The ground-state spin of spins 5/2 on a square bipyramid

All 6 sites have spin s = 5/2. H = Σ J Sᵢ·Sⱼ over 12 bonds:
J = 3 on 1–2, 1–4, 2–3, 3–4
J = 1 on 1–5, 1–6, 2–5, 2–6, 3–5, 3–6, 4–5, 4–6
Without diagonalizing, which total spin from 0 to 15 has the least energy E(S)? M is the total Sᶻ.

Bounds are rounded outwards (lower ones down, upper ones up). Differences and the percentage come from the printed bounds.

Lieb–Mattis fails on the loop 1–2–5–1, with its 3 antiferromagnetic bonds. A best collinear state turns 2, 4 down and frustrates 1–5, 1–6, 3–5, 3–6, for an energy −125 + 2×25 = −75 and |M| = 5. Others tie with it at |M| = 0.

S(A) sums the spins on the sites A, and a ⊗ b → c gives the sizes of two spins and of their sum. In a coupled state Sᵢ acts as gᵢS(A) (projection theorem), with g = 1 at first. Joining A to B adds the energy K times the product S(A)·S(B), where K = Σ J gᵢgⱼ over the bonds between them:
  Align S(1,3) to 5: g = 1/2.
  Align S(2,4) to 5: g = 1/2.
  Align S(5,6) to 5: g = 1/2.
  S(1,3) with S(2,4), 5 ⊗ 5 → 1: product (2 − 30 − 30)/2 = −29, K = 4×3×(1/2)×(1/2) = 3, energy −87; g scales by 1/2 and 1/2.
  S(1,2,3,4) with S(5,6), 1 ⊗ 5 → 4: product (20 − 2 − 30)/2 = −6, K = 8×1×(1/4)×(1/2) = 1, energy −6.
So min E ≤ −87 − 6 = −93, with S = 4. DMRG finds nothing lower, which leaves E(4) ≤ −93. Any sector with a lower bound above that is out.

Split H − 9M into solvable pieces and their symmetry images, whose minima add up to a lower bound. M′ is a piece's own M:
  0.25 S(1,2,5)² − 1.75M′ is least at spin 5/2: 0.25×8.75 − 1.75×(5/2) = −2.1875 [8 images]
  2 S(1,3)·S(2,4) − 2M′ is least at 5 ⊗ 5 → 0: 2×(−30) − 2×0 = −60
Bonds in several pieces get their full J: 2 + 2×0.5 = 3 on 1–2; 2×0.5 = 1 on 1–5 (and bonds equivalent by symmetry). The pieces' fields total 2 + 4×1.75 = 9 on 1, 2, 3, 4; 4×1.75 = 7 on 5, 6. The field missing on single spins costs at most 2×2×(5/2) = 10. Subtract the squares' s(s+1) terms, 52.5. The sum is −8×2.1875 − 60 − 10 − 52.5 = −140, so at M = S, E(S) ≥ −140 + 9S. That reaches −93 at S ≈ 5.22, and excludes S ≥ 6.

A moment bound minimizes ⟨H⟩ requiring only ⟨O†O⟩ ≥ 0 for spin polynomials O of a given degree (at degree 3, scalars and vectors on connected sites), and that S² acts as S(S+1) in the moments used. Optimality adds two facts about a sector's lowest state: ⟨[H, Sᵢ·Sⱼ×Sₖ]⟩ = 0, and ⟨[O, [H, O]]⟩ ≥ 0 for O = Σ c Sᵢ·Sⱼ. Certified bounds on E(S) (costs are for S = 4), with a dash where one wasn't run:
S | multiplets | degree 1 (4 moments, <0.1 s) ≥ | degree 2 (24, <0.1 s) ≥ | + optimality (24, <0.1 s) ≥ | + degree 3 (97, 0.9 s) ≥ | trial ≤
0 | 111 | −105.001 | −90.001 | – | – | –
1 | 315 | −106.001 | −90.126 | – | – | –
2 | 475 | −108.001 | −91.126 | – | – | −90.999
3 | 575 | −110.488 | −93.001 | −93.001 | −93.001 | −92.999
4 | 609 | −110.416 | −93.001 | −93.001 | −93.001 | −93.000
5 | 581 | −107.308 | −90.001 | −90.001 | −90.001 | −89.999
The spins not listed are already excluded.

Degree 1 removes none; degree 2 removes S = 0, 1, 2 and 5; optimality removes none; degree 3 removes none. E(4) is enclosed to 0.001 (0.0011% of 93). The bounds don't decide between S = 3 and 4. The trial energy for S = 3 is within 0.001 of that for 4, and E(3) is enclosed to 0.002. The collinear 0 and 5 are ruled out.

Uncertified mean ⟨Sᶻᵢ⟩ at M = S = 4 in the last relaxation (trial state in brackets): −0.20 (−0.20) on {1,2,3,4}, 2.40 (2.40) on {5,6}.